Second-order bounds on the kinetic energy of triplet PBr

PBr has a bond of 2.20 Å, with z pointing from P to Br. Ĥ is the Coulomb Hamiltonian of 12 electrons (38 more are frozen) in 8 orbitals: 10σ² 11σ² 12σ² 5π⁴ 6π² of Hartree–Fock (ROHF) in cc-pVTZ, and the virtual combination closest to the STO-3G space. Its rounded integrals define a finite-basis problem, not the continuum one. Energies are in Eh, with totals counted from E(ROHF) = −2913.208 Eh. The spin-averaged Fock levels are 10σ −1.038 (86% on Br), 11σ −0.734 (74% on P), 12σ −0.467 (54% on Br), 5π −0.451 (95% on Br), 6π −0.165 (95% on P) and 13σ 0.217 (66% on P). Percentages are uncertified weights of orbitals on atoms and, below, of vectors in excitations i → a of the ROHF determinant (only the largest are listed).

ψ is the lowest of 96 ³A₂ states (in C₂v), and A is the kinetic energy, ½Σp² over the 12 active electrons (in Eh). Operators are projected on these states. Enclose ⟨A⟩ in ψ with a width quadratic in the error of the trial states φ: Ritz vectors in the Hartree–Fock determinant's Krylov spaces. A sharp floor under the second level may be used. Bounds are rounded outwards. Widths are taken from the printed bounds; other table entries, intermediate steps and diagnostics use unrounded values.

As exceptions, shares of the width and ratios quoted in the text come from the printed numbers. The bound s on the sine of φ's angle to ψ is rounded up.

The one-electron matrix of A has the rounded eigenvalues 1.403 (×2), 1.862, 2.011, 2.496 (×2), 3.332, 3.755. Filling the unrounded ones from either end with 7 up spins and 5 down spins gives A₋ = 24.17 ≤ A ≤ A₊ = 31.45. The second ³A₂ level (90% 5π → 6π), rounded down, is β = 0.194. A verified Cholesky factorization of Ĥ − β plus a rank-one term proves that only ψ lies below it (this step needs the whole matrix, and is not timed below). Let E and a be the means in φ, r = (Ĥ − E)φ, σ = ‖r‖ and f = (A − a)φ. By Temple and Eckart, the sine of φ's angle to ψ is at most s = σ/√(σ² + (β − E)²).

For x ⊥ φ, subtracting [Ĥ, |x⟩⟨φ| − |φ⟩⟨x|] from A leaves ⟨A⟩ unchanged since ψ is an eigenstate (the hypervirial theorem). In φ, the mean becomes a′ = a − 2⟨r, x⟩ and the spread ρ = ‖f − Kx‖, where K is Ĥ − E projected off φ. Splitting ψ along and across φ then puts ⟨A⟩ between a′ ∓ 2sρ + s²(A∓ − a′ ∓ 2σ‖x‖), and solving Kx ≈ f removes the term linear in s.

Krylov 6 has E = −0.0198 and σ = 0.008814, so s = 0.008814/√(0.008814² + 0.2138²) ≈ 0.0412. It has a = 27.9304, ‖f‖ = 0.9299 and ⟨r, f⟩ = 0.00157. On f, K has mean 0.61365 and root mean square 0.68262, so the best multiple is x = (0.61365/0.68262²) f = 1.32 f, with ρ = 0.9299×√(1 − (0.61365/0.68262)²) ≈ 0.407. With x minimizing ρ among m vectors f, Kf, …:
m | ms | ρ | ‖x‖ | a′ | 2sρ | lower | upper
0 | – | 0.930 | 0 | 27.9304 | 0.0766 | 27.84 | 28.02
1 | 0.7 | 0.407 | 1.22 | 27.9262 | 0.0336 | 27.886 | 27.966
2 | 2 | 0.228 | 1.64 | 27.9241 | 0.0188 | 27.898 | 27.949
4 | 4 | 0.102 | 1.94 | 27.9218 | 0.00843 | 27.906 | 27.937
8 | 6 | 0.00831 | 2.14 | 27.9195 | 0.000684 | 27.912 | 27.927
16 | 9 | 3.10×10⁻⁵ | 2.14 | 27.9194 | 2.55×10⁻⁶ | 27.913 | 27.926

At m = 8 the bounds are 27.9195 − 0.000684 − 0.00170×(3.750 + 0.038) and 27.9195 + 0.000684 + 0.00170×(3.530 + 0.038). The two terms in ρ are then 9.1% of the width, against 85% at m = 0. The last x is 63% 5π → 6π and 26% 12σ → 13σ, and its largest contributions to a′ − a are −0.011 (5π → 6π) and 0.0022 (12σ → 13σ).

Diagonalization gives 27.919414, from which these errors are counted. Each row uses the first m within 15% of its best width, and the last column divides its width by 0.0205, the distance from ROHF's 27.9399 to the uncertified true 27.9194 (A₋ or A₊ marks a bound no better than that):
φ | dimension | σ | s | error of a | of the last a′ | width at m = 0 | m used | lower | upper | relative width
ROHF | 1 | 0.142 | 0.591 | 0.020 | −0.047 | 5.0 | 4 | 26.2 | 29.6 | 170
Krylov 2 | 2 | 0.0555 | 0.255 | 0.041 | −0.0061 | 1.5 | 8 | 27.65 | 28.17 | 25
Krylov 4 | 4 | 0.0172 | 0.0805 | 0.031 | −6.7×10⁻⁵ | 0.36 | 8 | 27.893 | 27.945 | 2.5
Krylov 6 | 6 | 0.00881 | 0.0412 | 0.011 | 2.5×10⁻⁵ | 0.18 | 8 | 27.912 | 27.927 | 0.73
Krylov 8 | 8 | 0.00292 | 0.0137 | 6.1×10⁻⁵ | −1.1×10⁻⁵ | 0.053 | 16 | 27.9187 | 27.9201 | 0.068
Krylov 12 | 12 | 0.000250 | 0.00117 | 0.00029 | −1.5×10⁻⁷ | 0.0044 | 16 | 27.919409 | 27.919420 | 0.00054

From Krylov 2 to Krylov 12, s falls 220-fold, the plain width 340-fold and the corrected one 47000-fold. The ROHF value, 27.9398616, is first excluded by Krylov 6, and Krylov 12 proves that correlation in this space lowers ⟨A⟩ by 0.020441 to 0.020453 Eh. Of the uncertified shift, −0.0205, changes of occupation (chiefly 11σ −0.007, 12σ −0.024, 5π −0.010, 6π +0.010 and 13σ +0.033) supply 0.0234. The other −0.0439 is off-diagonal, A_pq times the density matrix, with its largest terms from 5π–6π (4×0.378×(−0.0287) ≈ −0.043) and 12σ–13σ (2×0.524×(−0.00635) ≈ −0.0067).

Changing P–Br from 2.20 Å, with new orbitals, Krylov 12 gives:
P–Br | ROHF | range | s | m | ρ | a′ | lower | upper
1.90 Å | 28.902 | [25.45, 33.51] | 0.00028 | 16 | 4.6×10⁻⁶ | 28.8824917 | 28.8824914 | 28.8824921
2.60 Å | 27.484 | [23.35, 30.08] | 0.0033 | 16 | 0.00010 | 27.469668 | 27.469623 | 27.469697
3.00 Å | 27.368 | [23.06, 29.44] | 0.013 | 16 | 0.00015 | 27.35702 | 27.35638 | 27.35734
3.50 Å | 27.378 | [22.99, 29.05] | 0.041 | 16 | 0.00032 | 27.389 | 27.381 | 27.393

So ⟨A⟩ is lower at 3.00 Å than at any other value shown.